The Neumann gap of a polyomino of 19 squares

A · · · · ·
B C D · · ·
E F G H I ·
J K L M N O
P Q R · S ·

With ∂ψ/∂n = 0 on the boundary of these 19 unit squares, the continuum −∇² has λ₁ = 0. Bound λ₂. Where does the comparison with a graph lose?

Bounds are rounded outwards (lower ones down, upper ones up). Widths come from the printed bounds.

Let m be the mean of ψ on a square. Over adjacent pairs, Σ(m − m′)² ≤ ∫|∇ψ|², and the variance within the squares is at most ∫|∇ψ|²/π². Adding the variances between and within them gives 1/λ₂ ≤ 1/a + 1/π², where a is the gap of the squares' graph Laplacian.

Dropping BE, CF, JK, KL, LM, MN, PQ and QR leaves a tree. Join every pair of squares by its path. By Cauchy–Schwarz, 19/a is at most the largest total length of the paths through one link.

link | smaller side | sizes | each side's summed distances to it | total length
GH | HIMNOS | 6, 13 | 10, 28 | 6×13 + 13×10 + 6×28 = 376
FG | EFJKPQ | 6, 13 | 9, 29 | 6×13 + 13×9 + 6×29 = 369
HI | INOS | 4, 15 | 5, 42 | 4×15 + 15×5 + 4×42 = 303
DG | ABCD | 4, 15 | 6, 34 | 4×15 + 15×6 + 4×34 = 286
IN | NOS | 3, 16 | 2, 57 | 3×16 + 16×2 + 3×57 = 251
CD | ABC | 3, 16 | 3, 49 | 3×16 + 16×3 + 3×49 = 243
EF | EJP | 3, 16 | 3, 45 | 3×16 + 16×3 + 3×45 = 231
BC | AB | 2, 17 | 1, 65 | 2×17 + 17×1 + 2×65 = 181
EJ | JP | 2, 17 | 1, 61 | 2×17 + 17×1 + 2×61 = 173
FK | KQ | 2, 17 | 1, 48 | 2×17 + 17×1 + 2×48 = 147
GL | LR | 2, 17 | 1, 41 | 2×17 + 17×1 + 2×41 = 133
AB | A | 1, 18 | 0, 82 | 18 + 82 = 100
JP | P | 1, 18 | 0, 78 | 18 + 78 = 96
NO | O | 1, 18 | 0, 74 | 18 + 74 = 92
NS | S | 1, 18 | 0, 74 | 18 + 74 = 92
KQ | Q | 1, 18 | 0, 65 | 18 + 65 = 83
LR | R | 1, 18 | 0, 58 | 18 + 58 = 76
HM | M | 1, 18 | 0, 50 | 18 + 50 = 68

So a ≥ 19/376 and λ₂ ≥ 0.0502. The full Laplacian has the diagonal (1, 3, 3, 2, 3, 4, 4, 3, 2, 3, 4, 4, 3, 4, 1, 2, 3, 2, 1). With 0.2 taken off it, the pivots are 0.800, 1.55, 2.15, 1.34, 1.89, 2.14, 1.95, 2.29, 1.36, 1.74, 1.43, 0.581, −3.81, 4.85, 0.594, 1.94, 2.88, 1.80, 0.0025. Only M's is negative, so a > 0.2 and λ₂ ≥ 0.196. From above, try a bilinear ψ with these corner values:

−16 −16   ·   ·   ·   ·   ·
−15 −13  −7  −5   ·   ·   ·
−12 −11  −6   1  13  16   ·
−11  −9  −4   4  13  20  24
−10  −8  −4   2  17  22  24
 −9  −8  −4  −3  23  22   ·

Summed from A to S, ∫|∇ψ|² = (34 + 52 + 196 + 220 + 28 + 174 + 376 + 684 + 190 + 30 + 124 + 304 + 906 + 274 + 64 + 16 + 96 + 136 + 114)/6 = 2009/3, ∫ψ² = (8116 + 5878 + 3178 + 754 + 4174 + 2112 + 244 + 2502 + 8740 + 3264 + 1468 + 160 + 3360 + 11800 + 18256 + 2764 + 1344 + 244 + 15924)/36 = 47141/18 and ∫ψ = −1/4. Without its mean, ψ gives λ₂ ≤ 0.256. On triangles of diameter h, Crouzeix–Raviart elements with Liu's correction, and conforming linear ones, give these lower and upper bounds:

h | edges | lower | upper | width/upper | time
1 | 126 | 0.213 | 0.257 | 17% | 8 ms
1/2 | 480 | 0.225 | 0.242 | 7.0% | 20 ms
1/4 | 1872 | 0.2299 | 0.2365 | 2.8% | 50 ms
1/8 | 7392 | 0.2318 | 0.2344 | 1.1% | 0.4 s (also bounding λ₃ to λ₆)

Test each step on an accurate normalized trial state, of energy 0.2331 (uncertified). Its Σ(m − m′)² is 0.199, which is 85% of that energy. Its means carry 98.2% of the norm, and their Rayleigh quotient on the graph is 0.203, against a ≈ 0.201. The largest jumps in m are 0.19 at LM, 0.18 at GH, 0.17 at MN and 0.14 at HI.